Frustrating spins 1 on a tetrahedron with a dangling site on each vertex

All 8 sites have spin s = 1. H = Σ J Sᵢ·Sⱼ over 10 bonds:
J = 4 on 1–2, 1–3, 1–4
J = −1 on 1–5, 2–6, 3–7, 4–8
J = x on 2–3, 2–4, 3–4
As x rises from 0, bound the first point x* at which the ground state's total spin changes.

Bounds are rounded outwards (lower ones down, upper ones up), and the intercepts and slopes of the states' lines are rounded up. Percentages come from the printed bounds.

Write H = A + xB. For x ≤ 0, Lieb–Mattis applies to the sublattices {1,5} and {2,3,4,6,7,8}, of spins 2×1 = 2 and 6×1 = 6, so S = 4. Let E be the lowest energy with S = 4, and F that of the other 8 sectors. Certified diagonalization (<0.1 s) gives, at x = 0:
S | multiplets | energy ≥ | slope ⟨B⟩ ≤
0 | 91 | −16.339 | 2.447
1 | 232 | −17.473 | 2.664
2 | 280 | −18.192 | 2.760
3 | 238 | −18.920 | 2.874
4 | 154 | −19.607 | 3.000
5 | 76 | −18.973 | 3.000
6 | 28 | −18.112 | 3.000
7 | 7 | −7.063 | 3.001
The one sector left out has energy ≥ 7.999.

Split B into solvable pieces, with S(…) summing spins:
  0.5 S(2,3,4)² ≥ 0
Subtract the squares' s(s+1) terms, 1.5×2 = 3. So B ≥ −3. By Weyl, F ≥ −18.973 − 3x while E's state at x = 0 gives E ≤ −19.606 + 3x, so x* ≥ 0.633/6 ≥ 0.105.

E and F are concave, so they lie above their chords and below their states' lines ⟨A⟩ + x⟨B⟩. The spin holds while one of E's lines is under F's chords, and has changed once one of F's lines is under E's chords. A coarse scan first finds the spin changed at x = 1.5, so start there.
x = 1.5: E ≥ −15.107 with line −19.606 + 3x, and F ≥ −15.26 (S = 3) with line −17.293 + 1.357x.
  −19.606 + 3x minus F's chord is −0.633 at 0 and 0.154 at 1.5, so x* ≥ 1.5×0.633/0.787 ≥ 1.20.
  −17.293 + 1.357x minus E's chord is 2.314 at 0 and −0.1505 at 1.5, so x* ≤ 1.5×2.314/2.4645 ≤ 1.41.
x = 1.3: E ≥ −15.707 with line −19.606 + 3x, and F ≥ −15.579 (S = 3) with line −17.955 + 1.829x.
  [0, 1.3] is safe: at worst, at 1.3, −15.706 < −15.579.
  −19.606 + 3x minus F's chord is −0.127 at 1.3 and 0.154 at 1.5, so x* ≥ 1.3 + 0.2×0.127/0.281 ≥ 1.390.
x = 1.42: E ≥ −15.347 with line −19.6066 + 2.9999x, and F ≥ −15.3758 (S = 3) with line −17.5743 + 1.5484x.
  −19.6066 + 2.9999x minus F's chord is −0.12773 at 1.3 and 0.029058 at 1.42, so x* ≥ 1.3 + 0.12×0.12773/0.156788 ≥ 1.3977.
  −17.5743 + 1.5484x minus E's chord is 0.14562 at 1.3 and −0.028572 at 1.42, so x* ≤ 1.3 + 0.12×0.14562/0.174192 ≤ 1.4004.

So 1.3977 ≤ x* ≤ 1.4004. The width is 0.19% of the lower end, and Weyl's bound reached 7.5% of that end. To first order in x, S = 3 would cross at (−18.92 + 19.607)/(3 − 2.874) ≈ 5.45. Classical spins start to cant near 1.33. Further diagonalization finds a ground state with S = 3 at x = 1.41 and 1.5; S = 2 at x = 2; S = 0 at x = 3 and 5; S = 1 at x = 10.